TM gap above band 4 of a centred rectangular photonic crystal of round rods, with plane group c2mm

Light in the plane of an infinite crystal obeys −∇²E = (2πν)² εE, for the field perpendicular to the plane, where ν is 1 over the vacuum wavelength. The cell is spanned by perpendicular vectors of lengths 1 and 0.8, with the extra translation (1/2, 1/2). With centres in fractional coordinates, ε = 9 in discs of radius 0.07 centred at (0.2, 1/2) and (0.3, 0); ε = 9 in discs of radius 0.05 centred at (0, 0.2) and (0, 0.8); and ε = 1 elsewhere. Bound max ν₄(k) and min ν₅(k) over the Brillouin zone.

Bounds, including that on |k|, are rounded outwards (lower ones down, upper ones up). So are the percentages that bound gap/midgap, which come from the printed bounds on ν.

Wave vectors are listed in the reciprocal basis, so exp(2πi G·r) is periodic for integers G = (h, j) with h + j even, and |G|² = h² + 1.5625j². The discs fill f = 4×π×0.07²/0.8 ≈ 0.07697 and 4×π×0.05²/0.8 ≈ 0.03927 of the cell. So ε has mean 1.930 and Fourier coefficients 8 × Σ f F S, where F = 2J₁(x)/x at x = 2π|G| × radius, and S is the mean of exp(−2πi G·r) over the centres. These are the first few, with each entry calculated from unrounded values:

G | G² | x | F | S | coefficient
(1, 1) | 2.5625 | 0.70, 0.50 | 0.939, 0.969 | −0.309, 0.309 | −0.085
(2, 0) | 4 | 0.88, 0.63 | 0.906, 0.951 | −0.809, 1 | −0.153
(0, 2) | 6.25 | 1.10, 0.79 | 0.856, 0.925 | 1, −0.809 | 0.292
(2, 2) | 10.25 | 1.41, 1.01 | 0.772, 0.879 | −0.809, −0.809 | −0.608
(3, 1) | 10.5625 | 1.43, 1.02 | 0.765, 0.875 | 0.809, 0.309 | 0.466
(1, 3) | 15.0625 | 1.71, 1.22 | 0.677, 0.825 | −0.309, −0.809 | −0.339
(4, 0) | 16 | 1.76, 1.26 | 0.660, 0.815 | 0.309, 1 | 0.382

Write [g] for a function's matrix in the kept plane waves. Ritz's method, with [ε], gives upper bounds. By Cauchy–Schwarz, multiplication by a positive g is at least the operator that is [1/g]⁻¹ on those waves and 0 on the rest. Apply that to g = c − ε, with a constant c > 9. The omitted waves then decouple and see ε = c. So replacing [ε] by c − [1/g]⁻¹ gives lower bounds, so long as each omitted wave has |k + G|² ≥ cν².

Symmetry and time reversal leave 1/4 of the zone, a quadrilateral with corners Γ = (0, 0), (1, 0), (1, 9/50) and (0, 41/50). There |k| ≤ 1.025, so c = (least omitted |G| − 1.025)²/1.64², rounded down, serves up to ν = 1.64. Where a coarse search puts the edges:

waves | next G² | c | ν₄ at about (0, 0.410) | ν₅ at Γ | time
17 | 15.0625 | 3.03 | ≤ 1.111, no lower bound | ≤ 1.469, no lower bound | 3 ms
41 | 36 | 9.2 | [0.845, 1.061] | [1.082, 1.434] | 6 ms
131 | 104 | 31.2 | [1.032, 1.046] | [1.387, 1.403] | 24 ms
349 | 281 | 92 | [1.0422, 1.0452] | [1.3980, 1.4008] | 0.2 s

With 349 waves, the symmetry points and corners have:

k | vacuum ν² | ν₄ | ν₅
Γ | 0, 41/16 (×4) | [1.001, 1.005] | [1.398, 1.401]
(1/2, 1/2) | 0.64 (×2), 2.64 (×2), 3.77 (×2) | [1.023, 1.027] | [1.456, 1.460]
(1, 0) | 1 (×2), 25/16 (×2), 89/16 (×4) | [0.898, 0.902] | [1.527, 1.532]
(1, 9/50) | 1.05 (×3), 2.18, 5.05 (×2) | [0.949, 0.953] | [1.532, 1.537]

The quadratic form is convex in k. So on a triangle, the top Ritz value in the centre's four lowest states is greatest at a corner, and bounds ν₄ from above. Five triangles give ν₄ ≤ 1.1120:

corners | its ν there
Γ, (1/2, 1/2), (0, 41/100) | 1.0719, 1.0563, 1.0622
Γ, (1, 0), (1/2, 9/100) | 1.1120, 0.9214, 0.9649
Γ, (1, 9/50), (1/2, 1/2) | 1.1101, 0.9979, 1.0758
(0, 41/100), (1/2, 1/2), (0, 41/50) | 1.0654, 1.0627, 1.0040
(1/2, 9/100), (1, 0), (1, 9/50) | 0.9798, 0.9070, 0.9580

For ν₅, take the lower-bound form, replace it by its tangent in k at the centre, and add a large penalty, of rank four, on its own four lowest states there. The least eigenvalue is then at most ν₅², and concave in k, so it's least at a corner. Five triangles give ν₅ ≥ 1.2795, as the worst cell keeps the better bound that the same test gave on a larger cell, from which it was cut:

corners | its ν there | bound kept from a larger cell
Γ, (1/2, 1/2), (0, 41/100) | 1.3220, 1.4084, 1.4416 | –
Γ, (1, 0), (1/2, 9/100) | 1.2973, 1.4838, 1.4577 | –
Γ, (1, 9/50), (1/2, 1/2) | 1.2659, 1.4636, 1.4194 | 1.2795 on Γ, (1, 9/50), (0, 41/50)
(0, 41/100), (1/2, 1/2), (0, 41/50) | 1.4418, 1.3976, 1.4952 | –
(1/2, 9/100), (1, 0), (1, 9/50) | 1.4291, 1.5200, 1.5248 | –

Now bisect the worst cell repeatedly, each half keeping its parent's bound if that is better.

triangles | max ν₄ ≤ | min ν₅ ≥ | gap/midgap ≥ | time
2 + 2 | 1.1822 | 1.2337 | 4.2% | 0.1 s
5 + 5 | 1.1120 | 1.2795 | 14.0% | 0.3 s
20 + 20 | 1.0532 | 1.3926 | 27.7% | 1.4 s
80 + 80 | 1.0467 | 1.3980 | 28.7% | 5.9 s

So 1.0467 < ν < 1.3980 has no TM mode. Conversely ν₄ ≥ 1.0435 at about (0.016, 0.336) and ν₅ ≤ 1.4008 at Γ, which encloses both edges and limits the ratio to 29.3%. Before rounding, the cutoff's uncertainty in those two levels makes up nearly all of the enclosures' combined width. Those two Ritz states hold 85% and 38% of their electric energy where ε = 9.

TE modes fill this gap: band 3 runs from below 0.942 at (1, 9/50) to above 1.365 at (1/2, 1/2) and band 4 runs from below 1.159 at (1, 0) to above 1.447 at (1/2, 1/2).

With 143 waves and other sizes:

radius | max ν₄ | min ν₅
0.055, 0.035 | [1.199, 1.233] | [1.511, 1.528]
0.065, 0.045 | [1.078, 1.103] | [1.430, 1.451]
0.075, 0.055 | [0.982, 1.002] | [1.326, 1.351]
0.085, 0.065 | [0.908, 0.926] | [1.218, 1.243]

Raising ε anywhere lowers every frequency, so 1.103 < ν < 1.326 stays free of TM modes even if each radius errs independently by up to 0.005.